From DQ towards DQG, one inequality at a time: triplet dibromocarbene (CBr₂), (6e, 6o)

The model geometry, chosen for the triplet, is C2v, with these bond lengths in Å: each C–Br 1.82. Angle: Br1–C–Br2 130°. H is the Coulomb Hamiltonian of 6 electrons in the 6 natural orbitals of a ³B₁ CASSCF/cc-pVDZ solution, with 35 inner orbitals (13 a₁, 5 a₂, 5 b₁, 12 b₂) kept full. This finite model is defined by its integrals in double precision, and its lower bounds say nothing about the continuum.

Orbitals (C2v labels; main atomic weights):
1 (a₁): σ(C–Br); Br 4p 48%, C 2s 45%
2 (b₂): σ(C–Br); Br 4p 60%, C 2p 39%
3 (b₁): C 2pπ
4 (a₁): on C; C 2p 61%, C 2s 25%
5 (a₁): σ*(C–Br); Br 4p 46%, C 2p 25%
6 (b₂): σ*(C–Br); C 2p 50%, Br 4p 38%

The determinant Φ with occupations |221100⟩ and unpaired spins up lies at −5182.5268 hartree. E is H's lowest triplet eigenvalue, in millihartree (mEh) from there, and −E will be called the correlation energy. Starting from the DQ lower bound, how much does each short violated inequality of type G buy?

Energy bounds are rounded outwards (lower ones down, upper ones up). The gaps and percentages that follow come from the printed numbers.

⟨H⟩ is linear in the one- and two-electron density matrices (the moments), so its minimum under conditions that every state obeys is a lower bound, here certified in interval arithmetic. The minimizing moments are called the optimum. With annihilators a, occupations n = a†a and their total N, ⟨B†B⟩ ≥ 0 for any linear combination B of monomials aa (D), a†a† (Q) or a†a (G). With S_z = S = 1, the sum rules are ⟨X(N↑ − 4)⟩ = ⟨X(N↓ − 2)⟩ = ⟨XS₊⟩ = 0 for X = 1 or a†a.

Full CI (51 ³B₁ functions) gives a state Ψ with the leading weights |221100⟩ 0.967, |111111⟩ 0.0091, |021120⟩ 0.0048, |121110⟩ 0.0046, |201102⟩ 0.0046, |201120⟩ 0.0021 and occupations 1.972, 1.971, 1.000, 0.999, 0.033, 0.025. Ψ proves E ≤ −40.51 and is numerically exact, so a lower bound's gap to that is its own slack. DQ gives E ≥ −104.9, a gap of 159% of the correlation energy, and DQG gives E ≥ −42.96 (6.0%, in 0.1 s). Each step below finds a few monomials that expose a violation in the last optimum, imposes the condition on all their combinations (a small block of its matrix), and minimizes again. Progress is given as a share of the way from DQ to DQG. Moments are uncertified, and those of the DQ optimum include the occupations 1.929, 1.925, 0.994, 1.002, 0.074, 0.076.

Step 1. The optimum violates G on orbitals 1, 2 [σ(C–Br)] and 5, 6 [σ*(C–Br)]. Take B₁ = a†₆↑a₂↑, B₂ = a†₂↓a₆↓ and B₃ = a†₁↓a₅↓.
rounded mean of | Ψ | DQ
B₁†B₁ = n₂↑(1−n₆↑) = n₂↑ − n₂↑n₆↑ | 0.983 | 0.954
B₂†B₂ = (1−n₂↓)n₆↓ = n₆↓ − n₂↓n₆↓ | 0.010 | 0.030
B₃†B₃ = (1−n₁↓)n₅↓ = n₅↓ − n₁↓n₅↓ | 0.011 | 0.028
B₁†B₂ = a†₂↑a₆↑a†₂↓a₆↓ = a†₂↑a†₂↓a₆↓a₆↑ | −0.068 | −0.198
B₁†B₃ = a†₂↑a₆↑a†₁↓a₅↓ = a†₁↓a†₂↑a₆↑a₅↓ | 0.056 | 0.189
B₂†B₃ = a†₆↓a₂↓a†₁↓a₅↓ = −a†₁↓a†₆↓a₅↓a₂↓ | −0.009 | 0.000
For B = B₁ + 2B₂ − 2B₃, the last column gives ⟨B†B⟩ = 0.954 + 4×0.030 + 4×0.028 − 4×0.198 − 4×0.189 − 8×0.000 = −0.362, against 0.643 in Ψ. Then E ≥ −96.5, up by 8.4, and 14% of the way.

Step 2. The optimum violates G on orbitals 1, 2 [σ(C–Br)] and 5, 6 [σ*(C–Br)]. Take B₁ = a†₆↓a₂↓, B₂ = a†₁↓a₅↓ and B₃ = a†₁↑a₅↑.
rounded mean of | Ψ | after step 1
B₁†B₁ = n₂↓(1−n₆↓) = n₂↓ − n₂↓n₆↓ | 0.983 | 0.959
B₂†B₂ = (1−n₁↓)n₅↓ = n₅↓ − n₁↓n₅↓ | 0.011 | 0.032
B₃†B₃ = (1−n₁↑)n₅↑ = n₅↑ − n₁↑n₅↑ | 0.009 | 0.024
B₁†B₂ = a†₂↓a₆↓a†₁↓a₅↓ = a†₁↓a†₂↓a₆↓a₅↓ | 0.022 | 0.157
B₁†B₃ = a†₂↓a₆↓a†₁↑a₅↑ = a†₁↑a†₂↓a₆↓a₅↑ | 0.054 | 0.169
B₂†B₃ = a†₅↓a₁↓a†₁↑a₅↑ = −a†₁↑a†₅↓a₅↑a₁↓ | 0.002 | −0.001
For B = B₁ − 2B₂ − 3B₃, the last column gives ⟨B†B⟩ = 0.959 + 4×0.032 + 9×0.024 − 4×0.157 − 6×0.169 − 12×0.001 = −0.351, against 0.720 in Ψ. Then E ≥ −92.7, up by 3.8, and 20% of the way.

Step 3. The optimum violates G on orbitals 1, 2 [σ(C–Br)] and 5, 6 [σ*(C–Br)]. Take B₁ = a†₆↑a₂↑, B₂ = a†₂↓a₆↓ and B₃ = a†₁↑a₅↑.
rounded mean of | Ψ | after step 2
B₁†B₁ = n₂↑(1−n₆↑) = n₂↑ − n₂↑n₆↑ | 0.983 | 0.964
B₂†B₂ = (1−n₂↓)n₆↓ = n₆↓ − n₂↓n₆↓ | 0.010 | 0.029
B₃†B₃ = (1−n₁↑)n₅↑ = n₅↑ − n₁↑n₅↑ | 0.009 | 0.027
B₁†B₂ = a†₂↑a₆↑a†₂↓a₆↓ = a†₂↑a†₂↓a₆↓a₆↑ | −0.068 | −0.151
B₁†B₃ = a†₂↑a₆↑a†₁↑a₅↑ = a†₁↑a†₂↑a₆↑a₅↑ | 0.026 | 0.152
B₂†B₃ = a†₆↓a₂↓a†₁↑a₅↑ = −a†₁↑a†₆↓a₅↑a₂↓ | −0.003 | 0.003
For B = B₁ + 3B₂ − 3B₃, the last column gives ⟨B†B⟩ = 0.964 + 9×0.029 + 9×0.027 − 6×0.151 − 6×0.152 − 18×0.003 = −0.404, against 0.644 in Ψ. Then E ≥ −88.8, up by 3.9, and 26% of the way.

Step 4. The optimum violates G on orbitals 2 [σ(C–Br)] and 4 [on C]. For B = a†₄↑a₂↓, B†B = n₂↓(1−n₄↑) = n₂↓ − n₂↓n₄↑ has the mean 0.002 in Ψ, but −0.010 in that optimum. Then E ≥ −88.4, up by 0.4, and 27% of the way.

Step 5. The optimum violates G on orbitals 1, 2 [σ(C–Br)]. Take B₁ = a†₁↑a₂↓ and B₂ = a†₂↑a₁↓.
rounded mean of | Ψ | after step 4
B₁†B₁ = (1−n₁↑)n₂↓ = n₂↓ − n₁↑n₂↓ | 0.007 | 0.011
B₂†B₂ = n₁↓(1−n₂↑) = n₁↓ − n₁↓n₂↑ | 0.008 | −0.002
B₁†B₂ = a†₂↓a₁↑a†₂↑a₁↓ = −a†₂↑a†₂↓a₁↓a₁↑ | −0.005 | −0.013
The last column's −0.002 for B₂ is already impossible, and the cross term makes it worse. For B = B₁ + B₂, ⟨B†B⟩ = 0.011 − 0.002 − 2×0.013 = −0.017, against 0.005 in Ψ. Then E ≥ −87.8, up by 0.6, and 28% of the way.

Step 6. The optimum violates G on orbitals 1 [σ(C–Br)], 3 [C 2pπ] and 5 [σ*(C–Br)]. Take B₁ = a†₅↑a₁↓ and B₂ = a†₃↑a₃↓.
rounded mean of | Ψ | after step 5
B₁†B₁ = n₁↓(1−n₅↑) = n₁↓ − n₁↓n₅↑ | 0.975 | 0.960
B₂†B₂ = (1−n₃↑)n₃↓ = n₃↓ − n₃↑n₃↓ | 0.004 | 0.000
B₁†B₂ = a†₁↓a₅↑a†₃↑a₃↓ = −a†₁↓a†₃↑a₅↑a₃↓ | −0.056 | −0.095
In the last column B₂ has a mean square of about zero, which by Cauchy–Schwarz leaves no room for such a cross term. For B = B₁ + 7B₂, ⟨B†B⟩ = 0.960 + 49×0.000 − 14×0.095 = −0.370, against 0.387 in Ψ. Then E ≥ −87.3, up by 0.5, and 28% of the way.

Step 7. The optimum violates G on orbitals 1, 2 [σ(C–Br)] and 5, 6 [σ*(C–Br)]. Take B₁ = a†₅↑a₁↑, B₂ = a†₁↓a₅↓ and B₃ = a†₂↑a₆↑.
rounded mean of | Ψ | after step 6
B₁†B₁ = n₁↑(1−n₅↑) = n₁↑ − n₁↑n₅↑ | 0.979 | 0.961
B₂†B₂ = (1−n₁↓)n₅↓ = n₅↓ − n₁↓n₅↓ | 0.011 | 0.031
B₃†B₃ = (1−n₂↑)n₆↑ = n₆↑ − n₂↑n₆↑ | 0.010 | 0.026
B₁†B₂ = a†₁↑a₅↑a†₁↓a₅↓ = a†₁↑a†₁↓a₅↓a₅↑ | −0.069 | −0.151
B₁†B₃ = a†₁↑a₅↑a†₂↑a₆↑ = a†₁↑a†₂↑a₆↑a₅↑ | 0.026 | 0.124
B₂†B₃ = a†₅↓a₁↓a†₂↑a₆↑ = −a†₂↑a†₅↓a₆↑a₁↓ | −0.003 | 0.002
For B = B₁ + 3B₂ − 3B₃, the last column gives ⟨B†B⟩ = 0.961 + 9×0.031 + 9×0.026 − 6×0.151 − 6×0.124 − 18×0.002 = −0.212, against 0.652 in Ψ. Then E ≥ −86.5, up by 0.8, and 30% of the way.

Step 8. The optimum violates G on orbitals 1 [σ(C–Br)], 3 [C 2pπ] and 5 [σ*(C–Br)]. Take B₁ = a†₅↑a₃↑ and B₂ = a†₁↓a₃↓.
rounded mean of | Ψ | after step 7
B₁†B₁ = n₃↑(1−n₅↑) = n₃↑ − n₃↑n₅↑ | 0.980 | 0.963
B₂†B₂ = (1−n₁↓)n₃↓ = n₃↓ − n₁↓n₃↓ | 0.003 | 0.000
B₁†B₂ = a†₃↑a₅↑a†₁↓a₃↓ = a†₁↓a†₃↑a₅↑a₃↓ | 0.056 | 0.083
For B = B₁ − 8B₂, the last column gives ⟨B†B⟩ = 0.963 + 64×0.000 − 16×0.083 = −0.365, against 0.276 in Ψ. Then E ≥ −86.2, up by 0.3, and 30% of the way.

Step 9. The optimum violates G on orbitals 1, 2 [σ(C–Br)] and 5, 6 [σ*(C–Br)]. Take B₁ = a†₅↓a₁↓, B₂ = a†₂↑a₆↑ and B₃ = a†₂↓a₆↓.
rounded mean of | Ψ | after step 8
B₁†B₁ = n₁↓(1−n₅↓) = n₁↓ − n₁↓n₅↓ | 0.980 | 0.964
B₂†B₂ = (1−n₂↑)n₆↑ = n₆↑ − n₂↑n₆↑ | 0.010 | 0.027
B₃†B₃ = (1−n₂↓)n₆↓ = n₆↓ − n₂↓n₆↓ | 0.010 | 0.026
B₁†B₂ = a†₁↓a₅↓a†₂↑a₆↑ = a†₁↓a†₂↑a₆↑a₅↓ | 0.056 | 0.130
B₁†B₃ = a†₁↓a₅↓a†₂↓a₆↓ = a†₁↓a†₂↓a₆↓a₅↓ | 0.022 | 0.124
B₂†B₃ = a†₆↑a₂↑a†₂↓a₆↓ = −a†₂↓a†₆↑a₆↓a₂↑ | 0.003 | −0.004
For B = B₁ − 3B₂ − 3B₃, the last column gives ⟨B†B⟩ = 0.964 + 9×0.027 + 9×0.026 − 6×0.130 − 6×0.124 − 18×0.004 = −0.155, against 0.746 in Ψ. Then E ≥ −85.7, up by 0.5, and 31% of the way.

Step 10. The optimum violates G on orbitals 5, 6 [σ*(C–Br)]. Take B₁ = a†₅↑a₅↓ and B₂ = a†₆↑a₆↓.
rounded mean of | Ψ | after step 9
B₁†B₁ = (1−n₅↑)n₅↓ = n₅↓ − n₅↑n₅↓ | 0.006 | 0.000
B₂†B₂ = (1−n₆↑)n₆↓ = n₆↓ − n₆↑n₆↓ | 0.006 | 0.000
B₁†B₂ = a†₅↓a₅↑a†₆↑a₆↓ = a†₅↓a†₆↑a₆↓a₅↑ | −0.004 | −0.006
In the last column B₁ has a mean square of about zero, which by Cauchy–Schwarz leaves no room for such a cross term. For B = B₁ + B₂, ⟨B†B⟩ = 0.000 + 0.000 − 2×0.006 = −0.012, against 0.004 in Ψ. Then E ≥ −85.3, up by 0.4, and 32% of the way.

Some later steps, taken in the same way:
step | type | the block's lowest eigenvalue | E ≥ | of the way | gap over −E
15 | G | −0.0053 | −83.8 | 34% | 107%
20 | G | −0.0037 | −82.3 | 36% | 103%
30 | G | −0.0031 | −80.9 | 39% | 99.7%
40 | G | −0.0043 | −80.0 | 40% | 97%

At step 10, withdrawing the block of step 1, 2, 3, 4, 5, 6, 7, 8, 9 or 10 would cost 0.8, 2.7, 2.4, under 0.1, 0.3, 0.2, 0.8, 0.2, 0.6 or 0.4 mEh. After step 40, the whole matrix still has an eigenvalue of −0.12 in G.